Rydberg blockade on a 10-site fragment of the face-centred cubic lattice, at detuning Δ = 0

Among 10 atoms, the blockaded pairs are 1–3, 1–5, 2–3, 2–6, 2–7, 3–5, 3–6, 3–7, 3–8, 4–5, 4–8, 4–9, 5–8, 5–9, 6–7, 6–8, 6–10, 8–9, 8–10. No such pair may be doubly excited. In units of half the Rabi frequency, H = −Σ σˣᵢ − Δk on the allowed configurations, where k counts excited atoms and Δ = 0. Bound the lowest energy E₀.

Bounds, including those on Hψ/ψ, ⟨k⟩ and the cliques' levels, are rounded outwards (lower ones down, upper ones up). Widths come from the printed bounds.

Keeping the blockade only inside the cliques {1}, {2,3,6,7}, {4,5,8,9}, {10} enlarges the space, which can only lower the energy. Each clique is then a superatom whose drive grows as √size, with lowest level −√4 = −2 and −√1 = −1, so E₀ ≥ −2×2 − 2×1 = −6.

Off-diagonal elements are ≤ 0, so E₀ ≥ min Hψ/ψ for any ψ > 0 (Barta). The N(k) configurations with k excitations leave at most F(k) atoms free to be excited. Take ψ = 0.63ᵏ. Then Hψ/ψ (last column) is lowest for an excited set that leaves the most free:
k | N | such a set | its free atoms | F | −k/0.63 − 0.63F ≥
0 | 1 | {} | {1…10} | 10 | −6.3
1 | 10 | {1} | {2,4,6…10} | 7 | −6
2 | 26 | {1,2} | {4,8,9,10} | 4 | −5.7
3 | 20 | {1,2,10} | {4,9} | 2 | −6.03
4 | 4 | {1,2,4,10} | {} | 0 | −6.35
So this ψ gives E₀ ≥ −6.35. From above, ψ = 0.6ᵏ weights the rows by N×0.36ᵏ ≈ 1, 3.60, 3.37, 0.933, 0.0672. The unrounded weights give ⟨k⟩ ≥ 1.494, so E₀ ≤ −(2/0.6)⟨k⟩ ≤ −4.98.

Now let ψ be any function of k. Barta gives E₀ ≥ −5.93 if every ratio r(k) = ψ(k+1)/ψ(k) has F(k)r(k) ≤ 5.93 − k/r(k−1). Rounding each down:
  r(0) = 5.93/10 → 0.593
  r(1) = (5.93 − 1/0.593)/7 → 0.606
  r(2) = (5.93 − 2/0.606)/4 → 0.657
  r(3) = (5.93 − 3/0.657)/2 → 0.681
and finally 5.93 − 4/0.681 ≈ 0.056 ≥ 0. This is a tridiagonal eigenproblem with squared off-diagonals (k+1)F(k) = 10, 14, 12, 8. Rayleigh's upper bound replaces F(k) by its mean (k+1)N(k+1)/N(k), giving 10, 2²×26/10 ≈ 10.4, 3²×20/26 ≈ 6.92, 4²×4/20 ≈ 3.20.

Or each excited atom brings its own factor:
atoms | neighbours | factor | true occupation ≈
1, 10 | 1: {3,5} | 0.86 | 0.38
2, 4, 7, 9 | 2: {3,6,7} | 0.61 | 0.20
5, 6 | 5: {1,3,4,8,9} | 0.36 | 0.04
3, 8 | 3: {1,2,5,6,7,8} | 0.36 | 0.04
Of the 61 configurations, none is worse than the first of these three:
  {1,2,4,10} excited, none free: −2/0.86 − 2/0.61 ≥ −5.605
  none excited, all free: −2×0.86 − 4×0.61 − 4×0.36 ≥ −5.600
  {1,4,6} excited, none free: −1/0.86 − 1/0.61 − 1/0.36 ≥ −5.580
So E₀ ≥ −5.605, against −6.35 with one factor.

Barta's and Rayleigh's bounds, each optimized separately, with parameters counted after symmetry and widths relative to the 5.2545 that driving provably gains:
  ψ(k), from the two tridiagonal eigenvalues (4 parameters): [−5.9258, −5.0181], 17%
  a factor per excited atom (4 parameters): [−5.5959, −5.2485], 6.6%
  × a function of k (7 parameters): [−5.3369, −5.2521], 1.6%
  × a factor per free atom (9 parameters): [−5.2727, −5.2543], 0.35%
  × second-neighbour pair factors (15 parameters): [−5.2564, −5.2545], 0.036%
  eigenvector (all 61 configurations): [−5.2546, −5.2545]

Elsewhere ψ(k) gives [−2.16, −2.02] at Δ = −4, [−10.98, −9.64] at Δ = 2 and [−80.40, −80.16] at Δ = 20. For large Δ the ends approach −4Δ − 8/Δ and −4Δ − 3.20/Δ.